Gap of the AKLT model on a decorated snub square lattice

Put a spin 5/2 on each vertex of degree 5 of the snub square lattice (the hubs), and 2 spins 1 along each edge. H sums, over neighbouring pairs, the projector on their highest total spin. Its unique ground state Ω has one spin-½ singlet on each bond. Bound the gap Δ on all large tori.

All bounds and ranges are rounded outwards (lower limits down, upper ones up). The percentage width comes from the printed bounds.

A star is a hub with ℓ sites on each leg. Its zero-energy states are labelled by a free spin ½ at the end of each leg. Their Gram matrix is the hub's symmetrizer, with each site multiplying its leg's σᶻ by −1/3 and σˣ, σʸ by −1/3. Normalized to mean 1, it has the eigenvalues
ℓ = 1: 64/81 (×10), 80/81 (×16), 112/81 (×6)
ℓ = 2: 6400/6561 (×10), 6560/6561 (×16), 6832/6561 (×6)

Neighbouring stars share 2ℓ − 2 sites. Let δ be the cosine of the least nonzero angle between their zero-energy spaces, which such Gram matrices determine. The projectors P on the stars' excited states obey {P,P′} ≥ −δ(P + P′), and other pairs commute. So ΣP has a gap of at least 1 − 5δ:
ℓ | shared sites b | (1/3)ᵇ, for comparison | δ ≤ | 1 − 5δ ≥ | seconds, including any work on the star's gap below
2 | 2 | 0.111 | 0.126 | 0.37 | 1

The star with ℓ = 1 can be diagonalized. Its lowest sectors:
Sᶻ | states | zero modes | next level ≥
1/2 | 216 | 10 | 0.1058
3/2 | 191 | 5 | 0.1058
5/2 | 147 | 1 | 0.1058
7/2 | 96 | 0 | 0.1058
9/2 | 51 | 0 | 0.525
Longer legs are glued on one at a time, each sharing one site with the star. Parts with gaps e and e′, whose zero-energy spaces meet at cosine d, have a joint gap of at least [e + e′ − √((e − e′)² + 4ee′d²)]/2. A star's terms add up to at least eP, and no bond lies in more than two stars, so H ≥ (e/2)ΣP.
For ℓ = 2, a leg has e′ ≥ 0.9999. The steps have d ≤ 0.572, 0.553, 0.517, 0.481, 0.448 and leave e ≥ 0.0686, 0.0465, 0.0336, 0.0256, 0.0203. So Δ ≥ 0.0203 × 0.37/2 ≥ 0.00375.

Upper bound. Act on Ω with Σ(−1)ⁱuᵢOᵢ over the spins 1 of one edge, which by symmetry gives a state orthogonal to it. On that edge and its two hubs, Ω is an unknown mixture within 25 zero-energy states, so the trial energy lies between the extreme eigenvalues of a problem of that size. Where O = Sᶻ and S⁺ share a u, only the better is listed:
O | u | trial energy
Sᶻ | 1, 1 | 0.295 to 0.64

So the model is gapped, with 0.00375 ≤ Δ ≤ 0.64, a width of 99% of the upper bound.